From density inequalities to an energy bound: Np⁸⁺

The neptunium ion Np⁸⁺ has 85 electrons and a fixed nucleus, with H = Σᵢ(−½∇ᵢ² − 93/rᵢ) + W (continuum, nonrelativistic, atomic units), where W sums 1/rᵢⱼ over 3570 pairs. A state with density ρ has kinetic energy T ≥ K∫ρ^(5/3) with K = 2.235 (Lieb–Thirring, with Frank, Hundertmark, Jex and Nam's constant), and ⟨W⟩ ≥ D(ρ) − C∫ρ^(4/3) with C = 1.68 (Lieb–Oxford), where D is the Hartree energy. Use them to bound Np⁸⁺'s lowest energy E.

Bounds are rounded outwards (lower ones down, upper ones up). Gaps and percentages come from the printed numbers.

The Hartree–Fock determinant [Xe] 4f¹⁴ 5d¹⁰ 5f² 6s² 6p³ ⁶H° gives E ≤ −26317. It has T = 26317 against K∫ρ^(5/3) = 19587, and a repulsion 435 below its Hartree energy against the allowance C∫ρ^(4/3) = 954 (ρ spherically averaged). So Lieb–Thirring gives away 6730, or 26% of T, and Lieb–Oxford 519.

Without W, Lieb–Thirring gives E ≥ −1.471 × 93² × 85^(1/3) ≥ −55940, where the exact shells give −93²(2/2 + 8/8 + 18/18 + 32/32 + 25/50) ≥ −38921. To keep W, use D(ρ) ≥ ∫Vρ − D(σ), which drops D(ρ − σ) ≥ 0. Here σ is a sum of Gaussians of charges q and radii a, with the potential V = Σq erf(r/a)/r. Then E ≥ 85μ − D(σ) + ∫min[Kρ^(5/3) − Cρ^(4/3) − (93/r − V + μ)ρ], minimized over ρ at each point. With (q, a) = (2, 0.0095), (11.5, 0.046), (31.2, 0.15), (39.2, 0.45) and μ = −7.2, E ≥ −39944. That is still 1023 below the bare shells.

Instead, apply Lieb–Thirring only to a share ε of T, just to tame the concave term, and keep the rest exact. As f(ρ) = εKρ^(5/3) − Cρ^(4/3) ≥ −C²ρ/(4εK), that costs about εT + 85C²/(4εK) = 26317ε + 26.8/ε, which suggests ε ≈ 0.032. The full bound is best at ε = 0.031, which leaves 85 electrons in h = −0.4845∇² − 93/r + V − C²/(0.124K), a shift of about 10.2. Then (q, a) = (1.2, 0.0092), (5.1, 0.036), (15.8, 0.099), (36.6, 0.28), (25.5, 0.82) gives D(σ) ≤ 9952.60 (the unrounded sum of self-energies near 62.4, 288, 1006, 1909, 316 and cross terms near 186, 215, 177, 42.1, 863, 746, 179, 2197, 550, 1215) and, per electron, the lower bounds 1s² −3879.45, 2s² −681.03, 2p⁶ −658.63, 3s² −181.03, 3p⁶ −170.20, 3d¹⁰ −150.00, 4s² −55.32, 4p⁶ −50.39, 4d¹⁰ −41.25, 4f¹⁴ −28.69, 5s² −22.73, 5p⁶ −20.83, 5d¹⁰ −17.51, 6s² −14.65, 6p⁵ −14.06, so E ≥ −17628.28 − 9952.60 ≥ −27581.

A better line under f is a tangent to its convex envelope g, taken at the local value of σ: f(ρ) ≥ g(σ) + g′(σ)(ρ − σ). For ε = 0.046, g = f above ρ = (C/(2εK))³ = 545, where the determinant has about 22 electrons. Now h = −0.477∇² − 93/r + V + g′(σ), with (q, a) = (0.17, 0.0049), (1.2, 0.011), (5.3, 0.038), (15.1, 0.1), (36.2, 0.27), (26.4, 0.81). The tables give its terms at a few radii (adding V's parts as rounded), and then its filled levels beside the unscreened ones.

r | σ | V | g′(σ)
0.01 | 94100 | 17 + 96 + 154 + 170 + 151 + 37 = 625 | 253
0.03 | 12200 | 6 + 40 + 130 + 165 + 151 + 37 = 529 | 39.2
0.1 | 1310 | 2 + 12 + 53 + 127 + 145 + 37 = 376 | −4.00
0.3 | 104 | 0.6 + 4.0 + 17.7 + 50.3 + 106.7 + 35.2 = 214.5 | −6.86
1 | 1.94 | 0.2 + 1.2 + 5.3 + 15.1 + 36.2 + 24.3 = 82.3 | −6.86
3 | under 0.001 | 0.06 + 0.40 + 1.77 + 5.03 + 12.07 + 8.80 = 28.13 | −6.86

subshell | electrons | −93²/(1.908n²) | determinant's orbital energy | level ≥
1s | 2 | −4533 | −3805 | −3730.73
2s | 2 | −1133 | −671 | −661.25
2p | 6 | −1133 | −649 | −641.69
3s | 2 | −504 | −175 | −175.14
3p | 6 | −504 | −165 | −165.42
3d | 10 | −504 | −144 | −147.05
4s | 2 | −283 | −49.0 | −51.55
4p | 6 | −283 | −43.9 | −46.93
4d | 10 | −283 | −34.4 | −38.19
4f | 14 | −283 | −21.3 | −25.89
5s | 2 | −181 | −14.3 | −19.32
5p | 6 | −181 | −12.2 | −17.49
5d | 10 | −181 | −8.43 | −14.24
6s | 2 | −126 | −4.94 | −11.25
6p | 5 | −126 | −4.37 | −10.69

With D(σ) ≤ 10044.56 (the unrounded sum of self-energies near 2.35, 52.2, 295, 910, 1936, 343 and cross terms near 19.1, 26.5, 28.9, 25.7, 6.25, 181, 203, 181, 44.1, 844, 794, 195, 2142, 551, 1263) and ∫[σg′(σ) − g(σ)] ≤ 349.82, E ≥ −16938.37 − 10044.56 − 349.82 ≥ −27333. Other shares, with σ refitted, give:

ε | constant shift: E ≥ | tangent: E ≥ | gain
0.01 | −28832 | −28826 | 6
0.02 | −27757 | −27695 | 62
0.09 | −28746 | −27523 | 1223
0.2 | −32493 | −28319 | 4174

Evaluating each step in the determinant splits the gap (uncertified):

step | constant, ε = 0.031 | tangent, ε = 0.046
Lieb–Oxford | 519 | 519
Lieb–Thirring on εT | 209 | 310
replacing f by a line | 519 | 175
D(ρ − σ) | 2 | 2
the rest (orbital relaxation, mesh and rounding) | 15 | 10

The pointwise, constant and tangent bounds miss the determinant by 52%, 4.8% and 3.9% of its energy. In the last, Lieb–Oxford causes 51% of the gap. The bound −27333 closes 92% of the bare shells' gap. Onsager's smearing, which needs no share of T, gives the best bound, E ≥ −26739. The pointwise, constant and tangent bounds took 0.2, 0.7 and 5 seconds, but the constant one started from the σ of Onsager's bound, which took 4.